Bounds along a uniform stretch of C₃¹⁶⁺ (isosceles triangle with apex angle 120°)

Two electrons move in the continuum around fixed nuclei: C(1) and C(3) are each a distance R from C(2), at an angle of 120°. In atomic units Ĥ = h₁ + h₂ + 1/r₁₂ + 92.7846…/R, with h = −∇²/2 − 6/r_C(1) − 6/r_C(2) − 6/r_C(3), and the last term of Ĥ is the Coulomb energy among the centres. A third electron is also added, with its own h and repulsions. The point group is C2v, with C(1) at (0, 0.87, −0.17)R, C(2) at (0, 0, 0.33)R and C(3) at (0, −0.87, −0.17)R. Enclose the lowest singlet, triplet, doublet and quartet at R = 0.3, 0.5 and 1, and the two-electron levels between those sizes.

Bounds are rounded outwards (lower ones down, upper ones up), with a²L rounded down and the tangents' coefficients up. Gaps come from the printed numbers.

Certified lower bounds on the lowest few levels of h are:

R | 1a₁ | 1b₂ | 2a₁ | 3a₁ | 1b₁
0.3 | −59.705 | −43.492 | −33.183 | −24.734 | −28.399
0.5 | −43.751 | −36.484 | −32.286 | −21.973 | −22.814
1 | −30.149 | −27.597 | −27.466 | −16.508 | −15.659

The electrons' repulsion is positive, so filling those levels gives a lower bound, called bare. Bazley's bound restores part of the repulsion, by the Cauchy–Schwarz inequality 1/r₁₂ ≥ (Q r₁₂ Q)⁻¹ on a set Q of orbital pairs. Correlated Gaussians give the upper bound. If that lies below Bazley's bound ρ on the next level of the same symmetry (or a later one, if several are treated together), their residual, weighted by the inverse kinetic energy, gives a third lower bound (Temple and Lehmann). The lowest singlet has no node and so is totally symmetric, while for other spins the lower bounds are taken over every symmetry and Gaussians are tried in the likeliest. The leading configurations' weights are uncertified. These first tables omit the Coulomb energy among the centres, and give in brackets the gap to the upper bound as a share of the trial function's mean electron repulsion W.

R | lowest singlet found | W | bare | Bazley | ρ | best enclosure
0.3 | ¹A₁ (1a₁)² over 99% | 3.950 | −119.410 | −115.589 (6.6%) | −89.6 | [−115.3272042, −115.3271485] (0.0014%)
0.5 | ¹A₁ (1a₁)² 99% | 2.935 | −87.502 | −84.594 (7.6%) | −73.33 | [−84.372042, −84.371888] (0.0052%)
1 | ¹A₁ (1a₁)² 68%, 1a₁ 2a₁ 30% | 2.014 | −60.298 | −57.571 (10%) | −56.08 | [−57.37185, −57.36990] (0.097%)

R | lowest triplet found | W | bare | Bazley | ρ | best enclosure
0.3 | ³B₂ 1a₁ 1b₂ over 99% | 2.420 | −103.197 | −100.784 (2.6%) | −76.54 | [−100.7210446, −100.7209607] (0.0035%)
0.5 | ³B₂ 1a₁ 1b₂ over 99% | 1.708 | −80.235 | −78.521 (3.8%) | −67.28 | [−78.455873, −78.455746] (0.0074%)
1 | ³B₂ 1a₁ 1b₂ over 99% | 1.004 | −57.746 | −56.741 (4.5%) | −54.45 | [−56.696630, −56.696189] (0.044%)

R | lowest doublet found | W | bare | Bazley | ρ | best enclosure
0.3 | ²B₂ | 9.456 | −162.902 | −153.625 (4.8%) | −130.69 | [−153.1864, −153.1735] (0.14%)
0.5 | ²B₂ | 6.787 | −123.986 | −117.217 (5.2%) | −105.93 | [−116.999, −116.867] (1.9%)
1 | ²B₂ | 3.544 | −87.895 | −83.235 (5.8%) | −81.9 | [−83.235, −83.031] (5.8%)

R | lowest quartet found | W | bare | Bazley | ρ | best enclosure
0.3 | ⁴B₂ | 7.066 | −136.380 | −129.307 (2.1%) | −121.6 | [−129.2157, −129.1593] (0.80%)
0.5 | ⁴B₂ | 5.109 | −112.521 | −107.425 (2.9%) | −97.11 | [−107.3211, −107.2774] (0.86%)
1 | ⁴B₂ | 2.652 | −85.212 | −82.566 (2.9%) | −70.82 | [−82.48927, −82.48778] (0.056%)

R | triplet − singlet with Bazley's bounds | with the best
0.3 | [14.5431485, 14.8680393] | [14.6061039, 14.6062435]
0.5 | [5.850888, 6.138254] | [5.916015, 5.916296]
1 | [0.62890, 0.874811] | [0.673270, 0.675661]

Scaling lengths by R turns R²Ĥ into a kinetic energy plus R times a fixed potential, so for the total energy R²E is concave. At each size a, adding the centres' unrounded energy gives totals L ≤ E ≤ U. Chords of a²L bound R²E from below, and the trial function, of kinetic energy T, gives the tangent a²T + a(U − T)R from above. U is raised by 0.0001, which covers the rounding of T for R ≥ a/2.

a | singlet [L, U] | T | a²L | tangent | halfway to the next size
0.3 | [193.9548, 193.9550] | 46.4862 | 17.4559 | 4.1838 + 44.2407R | E(0.4) ∈ [133.6, 136.7]
0.5 | [101.1971, 101.1975] | 32.5485 | 25.2992 | 8.1372 + 34.3245R | E(0.75) ∈ [53.9, 60.3]
1 | [35.4127, 35.4149] | 31.3372 | 35.4127 | 31.3372 + 4.0777R | —

a | triplet [L, U] | T | a²L | tangent | halfway to the next size
0.3 | [208.5609, 208.5612] | 55.1608 | 18.7704 | 4.9645 + 46.0202R | E(0.4) ∈ [142.3, 145.9]
0.5 | [107.1133, 107.1136] | 38.3478 | 26.7783 | 9.5870 + 34.3829R | E(0.75) ∈ [55.8, 62.9]
1 | [36.0879, 36.0886] | 35.0138 | 36.0879 | 35.0138 + 1.0748R | —